Two-electron density-matrix bounds for triplet CH₃P, (6e, 5o)

The model geometry, chosen for the triplet, is C3v, with these bond lengths in Å: C–P 1.85; each C–H 1.10. Angle: H1–C–H2 108°. H is the Coulomb Hamiltonian of 6 electrons in the 5 natural orbitals of a ³A″ CASSCF/def2-SVP solution, with 9 inner orbitals (7 a′, 2 a″) kept full. This finite model is defined by its integrals in double precision, and its lower bounds say nothing about the continuum.

Orbitals (Cs labels; main atomic weights):
1 (a′): mainly s; P 3s 81%, C 2p 13%
2 (a′): σ(C–P); P 3p 51%, C 2p 34%
3 (a′), 4 (a″): P 3p
5 (a′): σ*(C–P); P 3p 45%, C 2p 25%, non-valence 12%

The determinant Φ with occupations |22110⟩ and unpaired spins up lies at −380.1793 hartree. E is H's lowest triplet eigenvalue, in millihartree (mEh) from there, and −E will be called the correlation energy. How closely does each positivity condition bound E, and what does it forbid?

Energy bounds are rounded outwards (lower ones down, upper ones up). The gaps and percentages that follow come from the printed numbers, and are rounded up where marked ≤.

⟨H⟩ is linear in the one- and two-electron density matrices (the moments), so its minimum under conditions that every state obeys is a lower bound, here certified in interval arithmetic. The minimizing moments are called the optimum. With annihilators a, occupations n = a†a and their total N, ⟨B†B⟩ ≥ 0 for any linear combination B of monomials aa (D), a†a† (Q) or a†a (G). With S_z = S = 1, the sum rules are ⟨X(N↑ − 4)⟩ = ⟨X(N↓ − 2)⟩ = ⟨XS₊⟩ = 0 for X = 1 or a†a. They fix 6 ↑↑, 8 ↑↓ and 1 ↓↓ electron pairs, and 0, 3 and 3 hole pairs. The 273 distinct moments fill blocks of these sizes.
operators | A′ | A″
D, Q, ΔS_z = 0 | 17 | 8
D, Q, ΔS_z = ±1 | 6 | 4
G, ΔS_z = 0 | 34 | 16
G, ΔS_z = ±1 | 17 | 8

H couples Φ by V = 111 mEh to a function with occupations |20112⟩ that lies Δ = 1011 above it, so those two alone reach about Δ/2 − √(V² + Δ²/4) = −12. Full CI (24 ³A″ functions) gives a state Ψ with the leading weights |22110⟩ 0.980, |20112⟩ 0.011, |12111⟩ 0.0079, |02112⟩ 0.0011 and occupations 1.990, 1.979, 1.000, 1.000, 0.031. Ψ proves E ≤ −19.5764 and is numerically exact, so a lower bound's gap to that is its own slack. Among cheaper upper bounds, CISD (22 functions) gives −19.5764, with excitations counted by orbital occupations.

In the ladder, Pauli caps each spin orbital at one electron. An eigenvalue is the least value of a condition's mean square over B with coefficients of norm 1, and the last column has those below −10⁻⁵ of the next two conditions, at each optimum.
conditions | E ≥ | gap | gap over −E | seconds | eigenvalues
D | −1776 | 1756.4236 | 8972% | 0.03 | Q −2.0, G −6.4
D+Pauli | −800 | 780.4236 | 3987% | 0.02 | Q −0.90, G −2.7
DQ | −23.91 | 4.3336 | 22% | 0.04 | G −0.014
DG | −22.27 | 2.6936 | 14% | 0.06 | Q −0.0099
DQG | −19.5765 | 0.0001 | ≤ 0.00052% | 0.06 | –

D alone lets orbital 2 [σ(C–P)] hold 2.98 electrons, and Pauli closes 56% of the D gap.

The D+Pauli optimum violates Q, for example on orbitals 1 [mainly s] and 2 [σ(C–P)]. Take B₁ = a†₁↑a†₁↓ and B₂ = a†₂↑a†₂↓.
rounded mean of | Ψ | D+Pauli
B₁†B₁ = (1−n₁↑)(1−n₁↓) = 1 − n₁↑ − n₁↓ + n₁↑n₁↓ | 0.001 | 0.624
B₂†B₂ = (1−n₂↑)(1−n₂↓) = 1 − n₂↑ − n₂↓ + n₂↑n₂↓ | 0.011 | 0.424
B₁†B₂ = a₁↓a₁↑a†₂↑a†₂↓ = a†₂↑a†₂↓a₁↓a₁↑ | 0.003 | −1.226
In the last column the cross term's size exceeds the Cauchy–Schwarz limit √(0.624×0.424) = 0.514. For B = B₁ + B₂, ⟨B†B⟩ = 0.624 + 0.424 − 2×1.226 = −1.404, against 0.018 in Ψ. In all, Q closes 99.4% of the D+Pauli gap. Imposing this 2×2 block alone gives E ≥ −751, or 6.3% of the gain from Q. All of Q on these 2 orbitals gives E ≥ −604, or 25% of that gain.

The DQ optimum violates G, for example on orbital 2 [σ(C–P)]. For B = a†₂↑a₂↓, B†B = (1−n₂↑)n₂↓ = n₂↓ − n₂↑n₂↓ has the rounded mean 0.000 in Ψ, but −0.006 in that optimum. In all, G closes 99.998% of the DQ gap. Imposing this inequality alone gives E ≥ −21.80, or 49% of the gain from G.

The DG optimum violates Q, for example on orbitals 1 [mainly s], 2 [σ(C–P)] and 5 [σ*(C–P)]. Take B₁ = a†₅↑a†₅↓, B₂ = a†₂↑a†₂↓ and B₃ = a†₁↑a†₁↓.
rounded mean of | Ψ | DG
B₁†B₁ = (1−n₅↑)(1−n₅↓) = 1 − n₅↑ − n₅↓ + n₅↑n₅↓ | 0.980 | 0.975
B₂†B₂ = (1−n₂↑)(1−n₂↓) = 1 − n₂↑ − n₂↓ + n₂↑n₂↓ | 0.011 | 0.010
B₃†B₃ = (1−n₁↑)(1−n₁↓) = 1 − n₁↑ − n₁↓ + n₁↑n₁↓ | 0.001 | 0.003
B₁†B₂ = a₅↓a₅↑a†₂↑a†₂↓ = a†₂↑a†₂↓a₅↓a₅↑ | −0.102 | −0.109
B₁†B₃ = a₅↓a₅↑a†₁↑a†₁↓ = a†₁↑a†₁↓a₅↓a₅↑ | −0.033 | −0.055
B₂†B₃ = a₂↓a₂↑a†₁↑a†₁↓ = a†₁↑a†₁↓a₂↓a₂↑ | 0.003 | −0.002
For B = B₁ + 4B₂ + 4B₃, the last column gives ⟨B†B⟩ = 0.975 + 16×0.010 + 16×0.003 − 8×0.109 − 8×0.055 − 32×0.002 = −0.193, against 0.188 in Ψ. In all, Q closes 99.996% of the DG gap. Imposing this 3×3 block alone gives E ≥ −20.350, or 71% of the gain from Q. All of Q on these 3 orbitals gives E ≥ −19.777, or 93% of that gain.

The optima's moments, here and above, are uncertified. In this selection, n with no arrow counts both spins, and S is an orbital's spin.
rounded mean of | Ψ | DQG | DQ
n₁ | 1.990 | 1.990 | 1.982
n₂ | 1.979 | 1.979 | 1.972
n₃, n₄ | 1.000 | 1.000 | 1.006
n₅ | 0.031 | 0.031 | 0.035
a†₅↑a†₅↓a₂↓a₂↑ | −0.102 | −0.102 | −0.123
a†₅↑a†₅↓a₁↓a₁↑ | −0.033 | −0.033 | −0.039
S₃·S₄ | 0.250 | 0.250 | 0.246

So −19.5765 ≤ E ≤ −19.5764.